A biaxial molecular magnet of spin 12 in a tilted field: bounds from sums of squares

A giant spin has the anisotropy D S_z² + E′(S_x² − S_y²), with D = 1 and E′ = 0.3, so that y is its easy axis and z its hard one. The Zeeman field is (25, 0, 12). On the 25 states of S = 12, with [S_x, S_y] = iS_z,
H = 0.3 S_x² − 0.3 S_y² + S_z² − 25 S_x − 12 S_z.
Bound the lowest eigenvalue E.

Bounds are rounded outwards (lower ones down, upper ones up). Gaps and percentages come from the printed numbers, unless stated otherwise.

A coherent state along the unit vector n has ⟨S_x²⟩ = 138 n_x² + 6, so ⟨H⟩ = 41.4 n_x² − 41.4 n_y² + 138 n_z² − 300 n_x − 144 n_z + 6. At n = (√0.9216, 0, 0.28), E ≤ −273.34. At the unrounded minimum the curvatures of ⟨H⟩/S are 12.28 and 40.87, so harmonic fluctuations would lower its −273.352 by (√40.87 − √12.28)²/4, to −275.438 (uncertified). With m the projection on the unrounded best n, the states m = 11 and 10 lie 26.6 and 53.2 above m = 12, and |⟨12|H|10⟩| ≈ 10.3. Mixing m ≥ 10 gives E ≤ −275.287, m ≥ 8 gives E ≤ −275.470 and m ≥ 4 gives E ≤ −275.485.

Berezin–Lieb. H is an integral over coherent-state projectors, which resolve the identity, of a function found by S_x → 13 n_x and S_x² → 13·13.5 n_x² − 6.5. So E is at least that function's minimum on the sphere. The function is 52.65 n_x² − 52.65 n_y² + 175.5 n_z² − 325 n_x − 156 n_z − 6.5. Adding 115.83 (n² − 1) and completing squares, E ≥ −6.5 − 115.83 − 162.5²/168.48 − 78²/291.33 ≥ −299.95.

Real squares. Adding 0.74 times the Casimir S_x² + S_y² + S_z² = 156 gives H + 115.44 = 1.04 S_x² + 0.44 S_y² + 1.74 S_z² − 25 S_x − 12 S_z. Completing each square, E ≥ −115.44 − 12.5²/1.04 − 6²/1.74 ≥ −286.38. Equality would need the sharp values S_x ≈ 12.0, S_y = 0 and S_z ≈ 3.45, against ΔS_y ΔS_z ≥ |⟨S_x⟩|/2 ≈ 6.

Complex squares are positive too, and bring in the commutators:
A = 1.058 S_x + 0.17 iS_y − 12.065, A†A = 1.119364 S_x² + 0.0289 S_y² − 25.52954 S_x − 0.17986 S_z + 145.564225,
B = 1.758 S_z − 0.87 iS_y − 5.915, B†B = 0.7569 S_y² + 3.090564 S_z² − 1.52946 S_x − 20.79714 S_z + 34.987225.
With 0.758 times the Casimir,
H + 118.248 = 1.058 S_x² + 0.458 S_y² + 1.758 S_z² − 25 S_x − 12 S_z = A†A/1.058 + B†B/1.758 + r S_y² − 12.065²/1.058 − 5.915²/1.758,
where r = 0.458 − 0.17²/1.058 − 0.87²/1.758 ≈ 0.00014 > 0. So E ≥ −118.248 − 12.065²/1.058 − 5.915²/1.758 ≥ −275.74.

Diagonalization gives E ≤ −275.48592, which is about 2.13 below the best coherent state's −273.352. Gaps are shares of that 2.13. The ground state's unrounded moments give ⟨A†A/1.058⟩ ≈ 0.20, ⟨B†B/1.758⟩ ≈ 0.046 and ⟨r S_y²⟩ ≈ 0.0015. The harmonic estimate is too high by 2.2%. The best sums of squares of polynomials of degree d in the spin give these bounds, beside the (uncertified) moments of their dual solutions. Each row has its own certificate, which isn't printed, so d = 1 can beat the rounded squares above.
d | operators | E ≥ | gap | ⟨S_x²⟩ | ⟨S_y²⟩ | ⟨S_z²⟩ | ⟨S_x⟩ | ⟨S_z⟩ | time
1 | 4 | −275.73001 | 11% | 130.34 | 11.47 | 14.19 | 11.41 | 3.37 | 20 ms
2 | 9 | −275.48593 | 0.00047% | 130.90 | 10.65 | 14.45 | 11.42 | 3.37 | 60 ms
exact | – | −275.48593 | – | 130.90 | 10.65 | 14.45 | 11.42 | 3.37 | –

For other spins, with the linear terms multiplied by S/12, the energy, that scale and each method's gap are below. The row S = 12 uses the figures above, and the others unrounded ones.
S | E ≤ | scale | Berezin–Lieb | real squares | d = 1 | d = 2
3 | −16.79 | 0.435 | 1432% | 608% | 50% | ≤0.01%
6 | −68.36 | 0.995 | 1237% | 541% | 23% | ≤0.01%
12 | −275.48 | 2.13 | 1149% | 511% | 11% | 0.00047%
24 | −1105.55 | 4.43 | 1102% | 494% | 5.7% | ≤0.01%
48 | −4429.01 | 9.02 | 1079% | 487% | 2.8% | ≤0.01%